Young-diagram inequalities for an SU(5) strip with two sites, one triangle and one square per cell

For each n ∈ ℤ, the sites aₙ and bₙ have five states (colours), P swaps two sites, and

H = Σₙ [2 [P(aₙ, bₙ) + P(aₙ, bₙ₊₁) + P(bₙ, aₙ₊₂)] + P(aₙ, aₙ₊₁)].

Bound the ground-state energy per cell, e, in exact rationals.

Bounds are rounded outwards (lower ones down, upper ones up). The gap and percentages come from the printed bounds.

Averaged over n, let x = ⟨P(aₙ, bₙ)⟩, y = ⟨P(aₙ, aₙ₊₁)⟩, z = ⟨P(aₙ, bₙ₊₁)⟩ and u = ⟨P(bₙ, aₙ₊₂)⟩, so that e = 2x + y + 2z + 2u. A block here is two groups of sites, with one coupling inside each and one between them. The sum P(A) of all swaps in a group equals Σ(column − row) over the boxes of its Young diagram, which has at most five rows and is written by row lengths. The swaps across are P(A; B) = P(A ∪ B) − P(A) − P(B), and α⊗β → γ gives the diagrams of A, B and A ∪ B. A block's lowest level is a linear inequality on the means, and a linear program combines these.

Single bonds give x ≥ −1, y ≥ −1, z ≥ −1 and u ≥ −1, so e ≥ −2 − 1 − 2 − 2 = −7. Such blocks of three, four or five gain nothing in x, y, z and u alone.

Blocks of up to six sites:
- 2P(a₁, a₂; b₂) − P(a₁, a₂) is least for [11]⊗[1] → [111], at 2(−3 + 1) − (−1) = −3, tied with [2]⊗[1] → [21], so 2x − y + 2z ≥ −3.
- P(b₁, a₂, b₃, a₄, b₄; a₃) is least for [2111]⊗[1] → [21111], at −9 + 5 = −4, so x + 2y + z + u ≥ −4 (the last optimum had −5).
Then e = (3/5)(2x − y + 2z) + (4/5)(x + 2y + z + u) + (6/5)u ≥ −9/5 − 16/5 − 6/5 = −31/5 = −6.2. An optimal point is x = −4/5, y = −3/5, z = −1, u = −1.

Bring in the uncoupled p = ⟨P(bₙ, bₙ₊₁)⟩ and q = ⟨P(aₙ, aₙ₊₃)⟩, which must cancel in the end:
- P(a₁, b₂, a₃; b₁, a₂, a₄) is least for [111]⊗[21] → [21111], at −9 + 3 − 0 = −6, tied with [21]⊗[111] → [21111], so 2x + 3y + 2u + p + q ≥ −6.
- 2P(b₁, b₂; a₁) − P(b₁, b₂) is least for [11]⊗[1] → [111], at 2(−3 + 1) − (−1) = −3, tied with [2]⊗[1] → [21], so 2x + 2z − p ≥ −3.
- 2P(a₁, a₄; b₂) − P(a₁, a₄) is least for [11]⊗[1] → [111], at 2(−3 + 1) − (−1) = −3, tied with [2]⊗[1] → [21], so 2z + 2u − q ≥ −3.
Then e = (1/5)(2x − y + 2z) + (2/5)(2x + 3y + 2u + p + q) + (2/5)(2x + 2z − p) + (2/5)(2z + 2u − q) + (2/5)u ≥ −3/5 − 12/5 − 6/5 − 6/5 − 2/5 = −29/5 = −5.8. An optimal point is x = −7/10, y = −2/5, z = −1, u = −1, p = −2/5, q = −1.

All two-group blocks of up to six among seven consecutive sites (ordered a₁, b₁, a₂, …), with 12 unknowns, give e ≥ −5.7085 from 12 inequalities, a separate certificate that is not printed. The uncoupled p and q were picked with hindsight, by trying subsets of the means in this program's certificate.

From above, take products of antisymmetrized blocks. A swap is −1 inside one, and between blocks its mean is the chance of equal colours. Periods of 1, 2, 3, 4 and 5 cells were searched.
- Single sites, repeated every two cells: give colour 1 to a₁, colour 2 to b₁, b₂ and colour 3 to a₂. Then x = 0, y = 0, z = 0 and u = 0, so e ≤ 0.
- Pairs, repeated every two cells: antisymmetrize a₁b₂ in colours {1, 2} and a₂b₃ in colours {3, 4}. Then x = 0, y = 0, z = −1 and u = 0, so e ≤ −2.
- Up to five sites, repeated every five cells: antisymmetrize a₁b₁a₂b₂a₃ in a singlet and b₃a₄b₄a₅b₅ in a singlet. Then x = (−4×1 + 1/5)/5 = −19/25, y = (−3×1 + 2×1/5)/5 = −13/25, z = (−2×1 + 3×1/5)/5 = −7/25 and u = (−2×1 + 3×1/5)/5 = −7/25, so e ≤ −79/25 = −3.16.

Numerically, weighted clusters of 7 sites certify e ≥ −5.245 (0.3 s), and a matrix-product state of bond dimension 32 certifies e ≤ −3.690 (42 s). The gap between the rational bounds −5.7085 (from all two-group blocks) and −79/25 is 2.55, about 50% of the best upper bound's depth below the infinite-temperature energy of 1.4.

The matrix-product state has x = −0.771, y = −0.434, z = −0.576, u = −0.281, p = −0.039 and q = 0.231 (uncertified).

With coupling J on the x, z and u bonds, e = Jx + y + Jz + Ju. Leaving out the uncoupled pairs, the inequalities above give:

J | optimal x, y, z, u | e ≥
0 to 1/2 | −1, −1, −1, 0 | −1 − 2J
1/2 to 4 | −4/5, −3/5, −1, −1 | −3/5 − (14/5)J